An organic radical with 15 nuclei, in a field

An electron spin 1/2 has H = 300 Sᶻ + Σ A S·I (model values, MHz) with 6 × ¹H (I = 1/2, A = 60), 3 × ¹⁴N (I = 1, A = 24), 4 × ¹H (I = 1/2, A = 4) and 2 × ¹⁹F (I = 1/2, A = −30). Bound the lowest energy E at M = Sᶻ + Σ Iᶻ = −11/2, 1/2 and 9/2.

Bounds are rounded outwards (lower ones down, upper ones up), and the pieces' minima and the coefficients in Hψ/ψ are rounded down. Gains and percentages come from the printed bounds.

A star of bonds has no sign problem, so by Perron–Frobenius each group's total spin K is maximal in the lowest state, K = (3, 3, 2, 1). Give each a piece A S·K + βSᶻ − μm, with m = Sᶻ + Kᶻ. These sum to H − μM if Σβ = 300 + 3μ, and then E ≥ μM + the sum of their minima. Their lower Breit–Rabi levels are −A/4 − μm − ½√(A²(K+½)² + 2Aβm + β²), or AK/2 ± β/2 − μm in the stretched states m = ±(K+½). With μ = 0, β = (205, 82, 13, 0) gives E ≥ −207.110 − 82.844 − 11.308 − 15.000 = −316.262 at every M.

Barta's bound is E ≥ min Hψ/ψ for any ψ > 0, with the off-diagonal elements made negative. View a group as 2K qubits with n up, and take ψ = Π zⁿ. To the diagonal energy, flip-flops add −Σ|A|z(2K − n)/2 with the electron up, and −Σ|A|n/(2z) with it down.

M = −11/2. The basis state Sᶻ = −1/2, Kᶻ = (1, −3, −2, −1) gives E ≤ −(300 + 60×1 − 24×3 − 4×2 + 30×1)/2 = −155. With μ = −20 the minima are:
  A = 60, β = 184, at m = −1/2: −15 − 10 − ½√(210² − 11040 + 184²) ≥ −154.341
  A = 24, β = 104, at m = −5/2: −6 − 50 − ½√(84² − 12480 + 104²) ≥ −92.716
  A = 4, β = −11, at m = −5/2 (stretched): 4 + 5.5 − 50 ≥ −40.500
  A = −30, β = −37, at m = −3/2 (stretched): −15 + 18.5 − 30 ≥ −26.500
So E ≥ −154.341 − 92.716 − 40.500 − 26.500 + 110 = −204.057. With z = (1.3, 0.29, 0.039, 1), Hψ/ψ is at least:
  electron up, Σn = 3: −250.192 + 69n₁ + 15.48n₂ + 2.078n₃, least at (0, 0, 1, 2): −248.114
  electron down, Σn = 4: −35 − 53.077n₁ − 53.38n₂ − 53.283n₃, least at (0, 4, 0, 0): −248.52
So E ≥ −248.52 by Barta. Diagonalizing 50 states certifies [−196.476, −196.475], with ⟨Kᶻ⟩ ≈ (0.44, −2.62, −2.00, −0.96).

M = 1/2. The basis state Sᶻ = −1/2, Kᶻ = (3, 1, −2, −1) gives E ≤ −(300 + 60×3 + 24×1 − 4×2 + 30×1)/2 = −263. With μ = −10 the minima are:
  A = 60, β = 140, at m = 5/2: −15 + 25 − ½√(210² + 42000 + 140²) ≥ −152.558
  A = 24, β = 152, at m = 1/2: −6 + 5 − ½√(84² + 3648 + 152²) ≥ −92.935
  A = 4, β = 0, at m = −5/2 (stretched): 4 + 0 − 25 ≥ −21.000
  A = −30, β = −22, at m = −3/2 (stretched): −15 + 11 − 15 ≥ −19.000
So E ≥ −152.558 − 92.935 − 21.000 − 19.000 − 5 = −290.493. With z = (1.9, 2.2, 1, 1), Hψ/ψ is at least:
  electron up, Σn = 9: −503.4 + 87n₁ + 38.4n₂ + 4n₃, least at (0, 3, 4, 2): −372.2
  electron down, Σn = 10: −35 − 45.79n₁ − 17.455n₂ − 4n₃, least at (6, 4, 0, 0): −379.56
So E ≥ −379.56 by Barta. Diagonalizing 167 states certifies [−279.896, −279.895], with ⟨Kᶻ⟩ ≈ (2.75, 1.18, −1.99, −0.98).

M = 9/2. The basis state Sᶻ = −1/2, Kᶻ = (3, 3, 0, −1) gives E ≤ −(300 + 60×3 + 24×3 + 30×1)/2 = −291. With μ = −2 the minima are:
  A = 60, β = 195.8, at m = 5/2: −15 + 5 − ½√(210² + 58740 + 195.8²) ≥ −197.869
  A = 24, β = 78.8, at m = 5/2: −6 + 5 − ½√(84² + 9456 + 78.8²) ≥ −76.369
  A = 4, β = 24.9, at m = −1/2: −1 − 1 − ½√(10² − 99.6 + 24.9²) ≥ −14.455
  A = −30, β = −5.5, at m = −3/2 (stretched): −15 + 2.75 − 3 ≥ −15.250
So E ≥ −197.869 − 76.369 − 14.455 − 15.250 − 9 = −312.943. With z = (3.14, 9.35, 61.1, 1), Hψ/ψ is at least:
  electron up, Σn = 13: −1722.2 + 124.2n₁ + 124.2n₂ + 124.2n₃, least at (6, 5, 0, 2): −356
  electron down, Σn = 14: −35 − 39.555n₁ − 13.284n₂ − 2.033n₃, least at (6, 6, 2, 0): −356.1
So E ≥ −356.1 by Barta. Diagonalizing 76 states certifies [−302.4438, −302.4437], with ⟨Kᶻ⟩ ≈ (2.97, 2.99, 0.004, −0.99).

Each bound's distance from the upper end of E's enclosure, relative to that end's gain below the basis state. The last two bounds optimize a log ψ that is quadratic in the n's:
M | gain | pieces | Barta | quadratic, lower | quadratic, upper
−11/2 | 41.475 | 18% | 125% | −196.60 (0.30%) | −196.472 (<0.01%)
1/2 | 16.895 | 63% | 590% | −284.09 (25%) | −279.800 (0.56%)
9/2 | 11.4437 | 92% | 469% | −303.85 (12%) | −302.4415 (0.019%)